Inner projections for two anyons with statistics parameter 3/4 in a trap, with van der Waals repulsion

Two anyons in a plane gain the phase exp(iπα), α = 3/4, on exchange, and their wavefunction vanishes at contact. They have H = ½(p₁² + p₂² + r₁² + r₂²) + V in oscillator units, with V = 500/r⁶ at distance r. E is the lowest level with relative angular momentum −2 + α and an unexcited centre of mass.

Bounds are rounded outwards (lower ones down, upper ones up). Gaps come from the printed numbers.

Write the state as f(r) times the free r^(5/4) exp(−r²/4). On f, H = 13/4 + K + V, and means ⟨…⟩ have the weight r^(7/2) exp(−r²/2). Here Krᵏ = k rᵏ − k(k + 5/2) rᵏ⁻², so Kr = −(7/2)/r + r and Kr² = −9 + 2r². Its levels are 0, 2, 4, 6, … ⟨Krᵏ⟩ = 0 and ⟨r⟩ = μ = √2 Γ(11/4)/Γ(9/4) ≈ 2.007553 give ⟨r⁻¹⟩ = (2/7)μ, ⟨r²⟩ = 9/2, ⟨r³⟩ = (11/2)μ, ⟨r⁴⟩ = 117/4, ⟨r⁵⟩ = (165/4)μ, ⟨r⁶⟩ = 1989/8, ⟨r⁷⟩ = (3135/8)μ, ⟨r⁸⟩ = 41769/16, ⟨r⁹⟩ = (72105/16)μ and ⟨r¹⁰⟩ = 1044225/32.

Schwarz's inequality gives V ≥ |g⟩⟨g|/⟨g²/V⟩ for any g. Choosing g = (K − ε)f makes this weaker repulsion solvable: it lifts as many of K's levels above ε as the quadratic form G = ⟨fg⟩ + ⟨g²/V⟩ has negative directions. Try f = 1, with Kf = 0 and 1/V = r⁶/500:
⟨r⁶f²⟩ = ⟨r⁶⟩ = 1989/8.
So G = (1989/4000)ε² − ε, negative from 0 to 2.011. K's next level is 2, so this proves only E − 13/4 ≥ 2.

At ε = 2.202, two levels must be lifted:
f = 1 − 0.387r + 0.0167r²
g = 1.3545/r − 2.3523 + 0.465174r − 0.0033734r²
⟨fg⟩ ≈ −0.1963
⟨g²/V⟩ ≈ 0.1288;
f = 1 − 1.8r + 0.719r²
g = 6.3/r − 8.673 + 2.1636r − 0.145238r²
⟨fg⟩ ≈ ⟨6.3/r − 20.013 + 22.3047r − 10.275605r² + 1.8170568r³ − 0.10442612r⁴⟩ ≈ −0.85312
⟨g²/V⟩ ≈ ⟨0.07938r⁴ − 0.2185596r⁵ + 0.20496458r⁶ − 0.078719609r⁷ + 0.014400927r⁸ − 0.0012569477r⁹ + 0.000042188153r¹⁰⟩ ≈ 0.85183.
G ≈ [[−0.0675, −0.000840], [−0.000840, −0.00129]] is negative definite, so E − 13/4 ≥ 2.202. Bazley's projection on 1, 2, 4, 8 and 16 of K's eigenfunctions gives 2.000, 2.002, 2.164, 2.2400 and 2.24280.

Building f from the first n of 1, r, r², …, with Rayleigh–Ritz in r, r², r³, …, encloses E − 13/4. Gaps are relative to V's shift of this level, about 2.24.
n | lower | upper | gap | time
2 | 1.99 | 5.92 | 175% | 9 ms
3 | 2.20 | 2.41 | 9.4% | 10 ms
4 | 2.20 | 2.32 | 5.4% | 10 ms
6 | 2.239 | 2.257 | 0.80% | 20 ms
8 | 2.2408 | 2.2451 | 0.19% | 30 ms
12 | 2.24297 | 2.24341 | 0.020% | 60 ms
16 | 2.243177 | 2.243234 | 0.0025% | 90 ms
24 | 2.2432075 | 2.2432088 | 5.8×10⁻⁵% | 0.23 s
So 5.4932075 ≤ E ≤ 5.4932088.